Boundary terms in a cluster bound for the site-dependent Hubbard model on a chain with triangles, four-rings and three sites per cell at n = 1

Spin-½ electrons move on an infinite one-dimensional lattice with sites A, B and C in each cell. Each cell's bonds, with the far end's cell offset in brackets, are of four types:
  α: A–B
  β: A–C, B–C
  γ: A–B(1)
  δ: C–C(1)
Coordination numbers are 3 for A and B, and 4 for C.

  H = −Σ_bonds t T_ij + Σ_sites U d_i,

with T_ij = Σ_σ (c†_iσ c_jσ + h.c.), n_i = n_i↑ + n_i↓ and d_i = n_i↑ n_i↓. Here t = 1; U = −2 on A and B; U = 8 on C. There is n = 1 electron per site, and e is the ground-state energy per site.

Take the cluster A0 B0 C0 B1 C1, with sites numbered 1 to 5 in that order. Sites are named by position, so B1 is site B of cell 1. Which equalities between the means of equivalent operators raise its lower bound on e most, once the weights of H's own terms are optimized?

Bounds are rounded outwards (lower ones down, upper ones up). Gaps and percentages come from the printed numbers.

Averaging a ground state over the lattice's symmetries keeps its energy and gives equivalent terms equal means. The equivalent sites are A ~ B. So if a cluster operator h has the same total coefficient, for each type of term, as one cell of H − μ Σ n_i, then 3e − 3μ = ⟨h⟩, which is at least the lowest level λ of h over all sectors of particle number and Sᶻ. Each bound has its own best μ, and a cluster's means refer to a mixture of the lowest states of h with the right density. The cluster has the bonds α 12, β 13 23 45, γ 14, δ 35. Equal weights give
  h = −(T_12 + T_14 + T_35) − (2/3)(T_13 + T_23 + T_45) − (4/3)(d_1 + d_2 + d_4) + 4(d_3 + d_5) − μ[(2/3)(n_1 + n_2 + n_4) + 0.5(n_3 + n_5)],
and e ≥ −2.0905 at μ ≈ −0.78. The largest sector has 100 states. Some of the means that should agree are (uncertified)
  d_1 0.228, d_2 0.466, d_4 0.628;
  T_13 0.486, T_23 0.866, T_45 0.703;
  n_1 0.866, n_2 1.302, n_4 1.548;
  n_3 0.493, n_5 0.553.
The optimized weights, at μ = −0.72, round to
  h = −T_12 − 0.99 T_13 − 0.52 T_23 − 0.49 T_45 − T_14 − T_35 − 2.61 d_1 − 0.79 d_2 − 0.6 d_4 + 5.94 d_3 + 2.06 d_5 + 0.67 n_1 + 0.33 n_2 + 0.44 n_4 + 0.13 n_3 + 0.59 n_5.
With 0, 1, 2, … electrons the lowest levels are about 0.00, −1.73, −3.79, −3.869, −3.866, −3.868, −3.11, −2.50, −1.59, 1.84, 8.32. The proved minimum gives e ≥ [−3.8692 − 0.72 × 3]/3 ≥ −2.0098. A separate certificate, not shown, has less rounded coefficients, and its own minimum over all particle numbers gives −2.0094.

Upper bounds come from trial states. Uncorrelated sites, filled at random so as to minimize just the on-site terms, have energy −1. A BCS state (on-site pair amplitudes up to 0.15, local spins up to 0.13, a net spin of 0.04 per site) gives e ≤ −1.7528. Matrix-product states of bond dimension 16 and 40 give e ≤ −1.7732 and −1.7973. A gap is the distance from a lower bound to −1.7973, relative to the energy −1 + 1.7973 = 0.7973 gained over the uncorrelated sites.

If operators F and G are equivalent in the lattice, a multiple of F − G may be added to h, and the best one forces ⟨F⟩ = ⟨G⟩. We write S_i for the spin at i, X_ij = Σ_σ (c†_iσ c_jσ + h.c.) n_i,−σ, Y_ij = Σ_σ (c†_iσ c_jσ + h.c.)(n_i,−σ − n_j,−σ)² and S_ij = ½ c†_i σ c_j + h.c. (σ being the Pauli matrices). For the five types of operator whose means disagree most, among simple ones on up to three orbitals, imposing just the most violated relation gives
  n_4 T_15 − n_1 T_34, with mean 0.111: e ≥ −2.0089;
  T_15 − T_34, with mean 0.067: e ≥ −2.0091;
  n_3 T_15 − n_5 T_34, with mean 0.057: e ≥ −2.0088;
  X_51 − X_34, with mean 0.045: e ≥ −2.0076;
  X_15 − X_43, with mean 0.043: e ≥ −2.0091.
Each step below makes such trials and keeps the best, reoptimizing all coefficients. An arrow is a translation, and ~ another symmetry.
step | F | G | their sites | ⟨F⟩, ⟨G⟩ before | both after | lower bound | its rise as a share of the starting gap
1 | X_51 | X_34 | C1 A0 ~ C0 B1 | 0.081, 0.036 | 0.056 | −2.0076 | 0.8%
2 | X_54 | X_32 | C1 B1 → C0 B0 | 0.137, 0.093 | 0.101 | −2.0048 | 1.3%
3 | X_45 | X_13 | B1 C1 ~ A0 C0 | 0.433, 0.378 | 0.382 | −2.0029 | 0.9%
4 | X_31 | X_54 | C0 A0 ~ C1 B1 | 0.127, 0.102 | 0.117 | −2.0007 | 1.0%
5 | n_2 S_1·S_3 | n_1 S_2·S_3 | B0 A0 C0 ~ A0 B0 C0 | −0.011, −0.042 | −0.022 | −1.9991 | 0.8%
6 | n_2 n_3 | n_1 n_3 | B0 C0 ~ A0 C0 | 0.609, 0.587 | 0.594 | −1.9987 | 0.2%
7 | n_2 T_13 | n_1 T_23 | B0 A0 C0 ~ A0 B0 C0 | 0.583, 0.554 | 0.567 | −1.9982 | 0.2%
8 | S_5·S_34 | S_3·S_15 | C1 C0 B1 ~ C0 A0 C1 | −0.110, −0.129 | −0.122 | −1.9975 | 0.3%
9 | Y_15 | Y_34 | A0 C1 ~ C0 B1 | 0.012, −0.014 | 0.001 | −1.9974 | 0.05%

At step 3 the largest mismatch, 0.062 between n_4 T_15 and n_1 T_34, would have gained 0.0001, against 0.0019 for the one kept.

Optimizing the weights of H's terms imposes 8 relations and gives −2.0094. Whole families, with P_ij = c†_i↑ c†_i↓ c_j↓ c_j↑ + h.c. and R_kij = c†_k↑ c†_k↓ (c_i↓ c_j↑ + c_j↓ c_i↑) + h.c., add to that:
family | more relations | lower bound | share of that gap closed
+ X_ij | 9 | −2.0001 | 4.4%
+ d_i d_j | 3 | −2.0058 | 1.7%
+ n_k T_ij | 7 | −2.0061 | 1.6%
+ S_k·S_ij | 7 | −2.0062 | 1.5%
+ n_i d_j | 9 | −2.0065 | 1.4%
+ R_kij | 7 | −2.0070 | 1.1%
+ n_k S_i·S_j | 7 | −2.0076 | 0.8%
+ d_k S_i·S_j | 7 | −2.0077 | 0.8%
+ d_k T_ij | 7 | −2.0080 | 0.7%
+ S_i·S_j | 3 | −2.0083 | 0.5%
+ Y_ij | 3 | −2.0085 | 0.4%
+ n_k n_i n_j | 2 | −2.0086 | 0.4%
+ n_i n_j | 3 | −2.0089 | 0.2%
+ T_ij | 1 | −2.0091 | 0.1%
+ P_ij | 3 | −2.0092 | 0.1%
+ the families on up to two orbitals together | 34 | −1.9958 | 6.4%
+ the families on up to three orbitals together | 78 | −1.9951 | 6.7%
The first eight families' largest mismatches at the optimized weights are X_51 0.081 against X_34 0.036; d_2 d_3 0.003 against d_4 d_5 0.0003; n_4 T_15 −0.078 against n_1 T_34 −0.189; S_5·S_34 −0.119 against S_3·S_15 −0.152; n_3 d_4 0.231 against n_5 d_1 0.222; R_513 0.066 against R_345 0.029; n_2 S_1·S_3 −0.020 against n_1 S_2·S_3 −0.035; d_1 S_3·S_5 0.008 against d_4 S_3·S_5 0.001.
The last row took 3 s from a warm start, and the nine chosen relations reach 84% of its gain over their starting point.

The gap 0.1978 of the best bound splits among the terms of H by the difference of their uncertified means:
term | coefficient per site | mean in the bound | in the best trial state | part of the gap
d_i on A and B | −4/3 | 0.4362 | 0.4620 | −0.034
d_i on C | 8/3 | 0.0109 | 0.0101 | −0.002
T_ij on α bonds | −1/3 | 1.1670 | 0.8751 | 0.097
T_ij on β bonds | −2/3 | 0.6173 | 0.7084 | −0.061
T_ij on γ bonds | −1/3 | 1.2162 | 0.9386 | 0.093
T_ij on δ bonds | −1/3 | 0.7097 | 0.3941 | 0.105

Result: −1.9951 ≤ e ≤ −1.7973, a gap of 25%. The lower bound comes from adding the families on up to three orbitals together, by a separate certificate that is not shown. The best mean-field energy found, −1.7528, is too high by 0.0445 to 0.2423.